How small can Fr²⁺ be?

The francium ion Fr²⁺ has 85 electrons and a fixed nucleus, with H = Σᵢ(−½∇ᵢ² − 87/rᵢ) + W (continuum, nonrelativistic, atomic units), where W sums 1/rᵢⱼ over 3570 pairs. What do bounds on energies prove about ⟨Σrᵢ⟩, ⟨Σrᵢ²⟩ and ⟨Σ1/rᵢ²⟩ in an exact ground state, of energy E?

Bounds are rounded outwards (lower ones down, upper ones up), as are the two percentages that pin ⟨Σ1/rᵢ²⟩. The gap and percentages come from the printed numbers.

The Hartree–Fock determinant [Xe] 4f¹⁴ 5d¹⁰ 6s² 6p⁵ ²P° gives E ≤ −22474. So for an observable A and any number t, a lower bound L on H + tA gives, in the ground state, t⟨A⟩ ≥ L − E ≥ L + 22474. Smearing the 85 electrons to Gaussians of width s lowers their repulsion, and their difference from a screening charge (charges q shaped like exp(−r²/a²)) has a positive Coulomb energy. Dropping that square gives Onsager's inequality W ≥ Σᵢu(rᵢ) − D, with u(r) = maxₛ[Σq erf(r/√(a² + s²))/r − 1/(√(2π)s)] and D = ΣΣqq′/√(π(a² + a′²)). That leaves independent electrons, whose lowest levels we add up. At t = 0, (q, a) = (4, 0.025), (15.5, 0.093), (37.1, 0.29), (27.1, 0.93) gives D ≤ 8729.98 (the unrounded sum of self-energies near 255, 1031, 1893, 315 and cross terms near 726, 575, 131, 2131, 507, 1165). At a few radii, with one term for each Gaussian and the smeared electron's self-energy last, adding the terms as rounded:

r | best s | u(r) | screened charge 87 − ru
0.01 | 0.012 | 156 + 186 + 144 + 33 − 33 = 486 | 82.1
0.03 | 0.017 | 112 + 179 + 144 + 33 − 23 = 445 | 73.7
0.1 | 0.036 | 39.9 + 130.8 + 137.9 + 32.7 − 11.1 = 330.2 | 54.0
0.3 | 0.086 | 13.3 + 51.6 + 103.8 + 31.6 − 4.6 = 195.7 | 28.3
1 | 0.31 | 4.00 + 15.50 + 37.07 + 23.06 − 1.29 = 78.34 | 8.7
3 | 1.2 | 1.33 + 5.16 + 12.36 + 8.99 − 0.33 = 27.51 | 4.5

Lower bounds on the filled levels of −½∇² − 87/r + u are 1s² −3313.96, 2s² −572.37, 2p⁶ −554.21, 3s² −142.94, 3p⁶ −133.80, 3d¹⁰ −116.37, 4s² −35.66, 4p⁶ −31.47, 4d¹⁰ −23.57, 4f¹⁴ −12.66, 5s² −8.15, 5p⁶ −6.56, 5d¹⁰ −3.79, 6s² −1.94, 6p⁵ −1.54, so E ≥ −14128.52 − 8729.98 ≥ −22859. That gap, 385 or 1.7% of the upper bound's size, gets divided by t, so t can't be small, while a large t distorts the atom.

The virial theorem puts the kinetic energy at T ≤ 22859. Hardy's inequality gives ⟨Σ1/rᵢ²⟩ ≤ 8T ≤ 182872. Filling oscillator shells, 2 × 1.5 + 6 × 2.5 + 12 × 3.5 + 20 × 4.5 + 30 × 5.5 + 15 × 6.5 = 412.5, gives ⟨Σrᵢ²⟩ ≥ 412.5²/2T ≥ 3.7. Filling hydrogenic ones gives ⟨Σ1/rᵢ⟩ ≤ 2√((2/2 + 8/8 + 18/18 + 32/32 + 25/50)T) ≤ 642, so ⟨Σrᵢ⟩ ≥ 85²/642 ≥ 11.2. Adding tA to the one-electron potential, and refitting the screening, gives, around the best t:

A | t | L | ⟨A⟩
Σ1/rᵢ² | −0.02 | −23740 | ≤ 63300
Σ1/rᵢ² | −0.05 | −25459 | ≤ 59700
Σ1/rᵢ² | −0.1 | −31093 | ≤ 86190
Σ1/rᵢ² | 0.03 | −21784 | ≥ 23000
Σ1/rᵢ² | 0.07 | −20651 | ≥ 26042
Σ1/rᵢ² | 0.15 | −18980 | ≥ 23293
Σrᵢ | 50 | −21141 | ≥ 26.6
Σrᵢ | 100 | −19682 | ≥ 27.9
Σrᵢ | 200 | −17068 | ≥ 27.0
Σrᵢ² | 50 | −21858 | ≥ 12.3
Σrᵢ² | 100 | −21158 | ≥ 13.1
Σrᵢ² | 200 | −20036 | ≥ 12.1

With the term 100r², (q, a) = (2.5, 0.02), (9.1, 0.064), (23.7, 0.17), (49.7, 0.42) gives D ≤ 10886.39 and, per electron, the lower bounds 1s² −3272.86, 2s² −531.60, 2p⁶ −513.36, 3s² −104.45, 3p⁶ −95.21, 3d¹⁰ −77.32, 4s² 4.28, 4p⁶ 8.49, 4d¹⁰ 16.36, 4f¹⁴ 26.79, 5s² 49.33, 5p⁶ 51.47, 5d¹⁰ 55.18, 5f⁷ 59.09, so H + tA ≥ −10271.37 − 10886.39 ≥ −21158. Hence ⟨Σrᵢ²⟩ ≥ (−21158 + 22474)/100 ≥ 13.1. Compared with t = 0, this filling has 7 more in 5f, with 2 fewer in 6s and 5 fewer in 6p.

With the term 100r, (q, a) = (2.6, 0.02), (9.8, 0.066), (26.8, 0.18), (45.9, 0.44) gives D ≤ 10980.59 and, per electron, the lower bounds 1s² −3265.01, 2s² −521.03, 2p⁶ −503.44, 3s² −88.34, 3p⁶ −79.56, 3d¹⁰ −62.77, 4s² 25.99, 4p⁶ 30.07, 4d¹⁰ 37.66, 4f¹⁴ 47.65, 5s² 70.41, 5p⁶ 72.45, 5d¹⁰ 76.06, 5f⁷ 80.15, so H + tA ≥ −8701.19 − 10980.59 ≥ −19682. Hence ⟨Σrᵢ⟩ ≥ (−19682 + 22474)/100 ≥ 27.9.

The term −0.05/r² lowers the effective l of s states to √(¼ − 0.1) − ½ = −0.11. Then (q, a) = (3.6, 0.021), (15.1, 0.086), (37.1, 0.28), (27.8, 0.9) gives D ≤ 8879.39 and, per electron, the lower bounds 1s² −4313.27, 2s² −672.15, 2p⁶ −577.72, 3s² −164.83, 3p⁶ −138.53, 3d¹⁰ −118.05, 4s² −41.21, 4p⁶ −32.48, 4d¹⁰ −23.78, 4f¹⁴ −12.57, 5s² −9.49, 5p⁶ −6.74, 5d¹⁰ −3.79, 6s² −2.19, 6p⁵ −1.59, so H + tA ≥ −16579.23 − 8879.39 ≥ −25459. Hence ⟨Σ1/rᵢ²⟩ ≤ (−25459 + 22474)/(−0.05) ≤ 59700.

For comparison, per electron in the determinant's (not canonical) orbitals:

subshell | ⟨1/r²⟩ | ⟨r⟩ | ⟨r²⟩
1s | 14978 | 0.0174 | 0.000404
2s | 1691 | 0.0729 | 0.00622
2p | 565 | 0.0615 | 0.00458
3s | 392 | 0.182 | 0.0378
3p | 131 | 0.173 | 0.0346
3d | 76.8 | 0.150 | 0.0263
4s | 104 | 0.393 | 0.174
4p | 34.5 | 0.394 | 0.176
4d | 19.2 | 0.394 | 0.178
4f | 11.4 | 0.389 | 0.178
5s | 24.3 | 0.839 | 0.785
5p | 7.77 | 0.887 | 0.881
5d | 3.65 | 1.02 | 1.18
6s | 4.00 | 1.97 | 4.34
6p | 1.21 | 2.22 | 5.53
sum over all 85 | 39978 | 48.2 | 61.2

So ⟨Σ1/rᵢ²⟩, of which 1s supplies 75%, is pinned between 65% and 150% of the determinant's value. The bound on ⟨Σrᵢ⟩ reaches 58% (from T alone, 23%), and that on ⟨Σrᵢ²⟩, of which 6p supplies 45%, reaches 21% (from T alone, 6.0%). Neither gets an upper bound, since for t < 0 the energy is unbounded below.